Sharing the kinetic energy among the terms of the potential r + r²

In the continuum in three dimensions, H = −∇² + V(r) (ħ = 1, mass ½), with V(r) = r + r². Bound the lowest level E for ℓ = 0, ℓ = 4 and ℓ = 6 by splitting H into two one-term problems. Errors, in brackets, are relative to the kinetic energy.

Bounds are rounded outwards (lower ones down, upper ones up), and the scaled levels ε are rounded down. Errors come from the printed numbers.

Give each term a share x of T = −∇². The lowest level of a sum is at least the sum of the lowest levels, which by scaling are x^(1/3) ε for r and √x ε for r². Each ε is the level for coefficients of unit size. It depends on λ, where the centrifugal term is (λ² − ¼)/r². For r², ε = 2 + 2λ. Validated node counts bound ε from below in the other cases. The best shares make ⟨T⟩ equal in the pieces' own ground states. Next, λ²/r² can have its own shares y, so that a piece's kinetic part is proportional to x(−d²/dr² − 1/(4r²)) + yλ²/r², and its own λ is λ√(y/x). The best y make the pieces agree on ⟨1/r²⟩ too. Moments are uncertified, as is a piece's slack, which is its energy in the true state minus its lowest level. Errors are measured from the middle of the true level's interval.

For ℓ = 0, λ = 0.5, and the true level has 4.078710 < E < 4.078711, ⟨T⟩ ≈ 1.78 and ⟨1/r²⟩ ≈ 2.43. With ε = 2.3381 and 3, equal shares give 1.856 + 2.121, or E ≥ 3.97 (6.1%), and ⟨T⟩ ≈ 1.24 and 2.12. Shares 0.29 and 0.71 give 1.54761 + 2.52784, or E ≥ 4.0754 (0.19%), with ⟨T⟩ ≈ 1.78 and 1.78, and ⟨1/r²⟩ ≈ 2.57 and 2.37. With both kinds of share:
term | x | y | own λ | ε | level | ⟨1/r²⟩ | share of slack
r | 0.27 | 0.324 | 0.54772 | 2.39149 | 1.54569 | 2.43 | 74%
r² | 0.73 | 0.676 | 0.48115 | 2.9623 | 2.53099 | 2.43 | 26%
This sums to E ≥ 4.0766 (0.12%), so y removes 36% of the error. The radial function exp(−½(r/b)²) has ⟨H⟩ ≈ 1.5/b² + 1.12838b + 1.5b². At b = 0.918 that is 1.77994 + 1.03585 + 1.26409, so E ≤ 4.0799 (0.067%). The radial function exp(−½(r/b)^1.9) has ⟨H⟩ ≈ 1.3713882/b² + 1.17710095b + 1.6428218b². At b = 0.877 that is 1.7830406 + 1.0323175 + 1.2635419, so E ≤ 4.07890 (0.011%).

For ℓ = 4, λ = 4.5, and the true level has 13.235290 < E < 13.235291, ⟨T⟩ ≈ 6.07 and ⟨1/r²⟩ ≈ 0.246. With ε = 5.79442 and 11, equal shares give 4.599 + 7.778, or E ≥ 12.37 (14%), and ⟨T⟩ ≈ 3.07 and 7.78. Shares 0.179 and 0.821 give 3.26558 + 9.96700, or E ≥ 13.2325 (0.046%), with ⟨T⟩ ≈ 6.08 and 6.07, and ⟨1/r²⟩ ≈ 0.252 and 0.245. With both kinds of share:
term | x | y | own λ | ε | level | ⟨1/r²⟩
r | 0.15 | 0.186 | 5.0110 | 6.15634 | 3.271044 | 0.247
r² | 0.85 | 0.814 | 4.4037 | 10.8073 | 9.963838 | 0.246
This sums to E ≥ 13.23488 (0.0068%), so y removes 85% of the error. The radial function r⁴ exp(−½(r/b)²) has ⟨H⟩ ≈ 5.5/b² + 2.29258b + 5.5b². At b = 0.952 that is 6.068604 + 2.182536 + 4.984672, so E ≤ 13.23582 (0.0087%).

For ℓ = 6, λ = 6.5, and the true level has 17.635119 < E < 17.635120, ⟨T⟩ ≈ 8.17 and ⟨1/r²⟩ ≈ 0.168. With ε = 7.1559 and 15, equal shares give 5.680 + 10.607, or E ≥ 16.28 (17%), and ⟨T⟩ ≈ 3.79 and 10.6. Shares 0.158 and 0.842 give 3.86857 + 13.76408, or E ≥ 17.6326 (0.031%), with ⟨T⟩ ≈ 8.16 and 8.17, and ⟨1/r²⟩ ≈ 0.170 and 0.168. With both kinds of share:
term | x | y | own λ | ε | level | ⟨1/r²⟩
r | 0.13 | 0.162 | 7.2560 | 7.6373 | 3.868901 | 0.168
r² | 0.87 | 0.838 | 6.3793 | 14.7586 | 13.765906 | 0.168
This sums to E ≥ 17.63480 (0.0039%), so y removes 87% of the error. The radial function r⁶ exp(−½(r/b)²) has ⟨H⟩ ≈ 7.5/b² + 2.693381b + 7.5b². At b = 0.958 that is 8.172036 + 2.580259 + 6.883230, so E ≤ 17.63553 (0.0050%).